Lower bounds from smaller clusters, for ⁷Li p̄ π⁻ π⁻

Four point charges move in continuous three-dimensional space, with H = Σ pᵢ²/2mᵢ + Σᵢ<ⱼ qᵢqⱼ/rᵢⱼ and ħ = 1. Particles 1 to 4 are ⁷Li, p̄, π⁻, π⁻, with charges +3, −1, −1, −1 and masses 61.84, 8.88, 1.321, 1.321 in muon masses, so that energies are in muonic hartree. Only Coulomb forces act, and nothing decays. E is the bottom of the spectrum, at zero total momentum, with identical particles symmetric in space. Labels such as 12 name groups of particles. Bound E by splitting H.

Bounds are rounded outwards (lower ones down, upper ones up), with each ν in the sums over pairs rounded down. Gaps, and percentages of them, come from the printed numbers.

If H is split into pieces, E is at least the sum of their ground energies. An attraction −g/r with kinetic energy νk²/2, where the momentum k is conjugate to the separation, has the ground energy −g²/(2ν). An isolated pair has ν = 1/mᵢ + 1/mⱼ:
attracting pairs | g | ν | energy alone
12 | 3 | 1/61.84 + 1/8.88 | −34.94
13, 14 | 3 | 1/61.84 + 1/1.321 | −5.820

Drop the repulsions (23, 24, 34) and divide each particle's kinetic energy equally among its attractions. Rounded down, the pairs get ν₁₂ = 0.1180; ν₁₃ = ν₁₄ = 0.7623, so E ≥ −½[9/0.1180 + 2 × 9/0.7623] ≥ −49.95. Better, particle 1 gives all to 12. Then ν₁₂ = 0.1287; ν₁₃ = ν₁₄ = 0.7570, and E ≥ −½[9/0.1287 + 2 × 9/0.7570] ≥ −46.86.

At zero total momentum p₁ can be eliminated, and any combination Σcₙpₙ with cⱼ − cᵢ = 1 (and c₁ = 0) is conjugate to the separation of i and j. A semidefinite program picks
k₁₂ = p₂ + 0.107p₃ + 0.107p₄, ν₁₂ = 0.1286
k₁₃ = 0.003p₂ + p₃ + 0.01p₄, ν₁₃ = 0.77
k₁₄ = 0.003p₂ + 0.01p₃ + p₄, ν₁₄ = 0.77
To three decimals, Σνk² is 0.129p₂² + 0.772p₃² + 0.772p₄² + 0.032p₂·p₃ + 0.032p₂·p₄ + 0.034p₃·p₄, and twice the kinetic energy is 0.129p₂² + 0.773p₃² + 0.773p₄² + 0.032p₂·p₃ + 0.032p₂·p₄ + 0.032p₃·p₄. Unrounded, the latter minus the former is positive semidefinite. So E ≥ −½[9/0.1286 + 2 × 9/0.77] ≥ −46.69.

A triple can also keep part of a repulsion. Each takes a positive part of the kinetic form, which fixes its three ν (rounded here, with their shares of the isolated values; the rest of each is spent in triples that lack that pair). Its energy is at least inf (hφ)/φ for its Hamiltonian h and any φ > 0 (Barta). Here log φ is a polynomial of 255 terms in compactified distances, and Bernstein expansions verify the infimum. With optimized shares:
123 (and likewise 124): potential −1.5/r₁₂ − 1.26/r₁₃ + 1/r₂₃, with ν₁₂ = 0.06439 (50%), ν₁₃ = 0.14293 (18%), ν₂₃ = 0.18097 (21%). Its pair 12 alone would have −17.47, and the triple is above −17.793.
134: potential −1.74/r₁₃ − 1.74/r₁₄ + 1/r₃₄, with ν₁₃ = 0.6298 (81%), ν₁₄ = 0.6298 (81%), ν₃₄ = 1.2039 (80%). Its pair 13 alone would have −2.404, and the triple is above −3.322.
So E ≥ −2 × 17.793 − 3.322 ≥ −38.91.

From above, 200 correlated Gaussians give E ≤ −38.78, in ball arithmetic. Relative to that energy:
pieces | E ≥ | gap | seconds
pairs, equal shares | −49.95 | 29% | –
pairs, tuned shares | −46.86 | 21% | –
pairs, mixed momenta | −46.69 | 20% | 0.05
triples | −38.91 | 0.34% | 34
Thus −38.91 ≤ E ≤ −38.78, from the row for triples. Triples close 98% of the gap that pairs leave.

The rest is uncertified. The triples' own trial energies add up to −38.81, so up to about 77% of their gap comes from bounding them, and the rest from the splitting. With the repulsions dropped, the best triples would give about −46.6. In the Gaussian state the repulsion is 4.40 (23, 24) and 1.25 (34), or 71% of the pairs' gap of 7.91. Each triple's mean in that state exceeds its bound. The last column is the loss, relative to |E|, of the best splitting without that triple and its copies.
triple | mean | excess, over all copies | loss without it
123 (×2) | −17.736 | 0.114 | 14%
134 | −3.309 | 0.013 | 3.7%

The relaxations' optimal ⟨1/r⟩, beside the Gaussian state's:
pairs | coupling | pairs' optimum | triples' optimum | Gaussians
12 | −3 | 23.3 | 23 | 23.2
13, 14 | −3 | 3.90 | 2.3 | 2.25
23, 24 | +1 | dropped | 2.2 | 2.20
34 | +1 | dropped | 1.2 | 1.25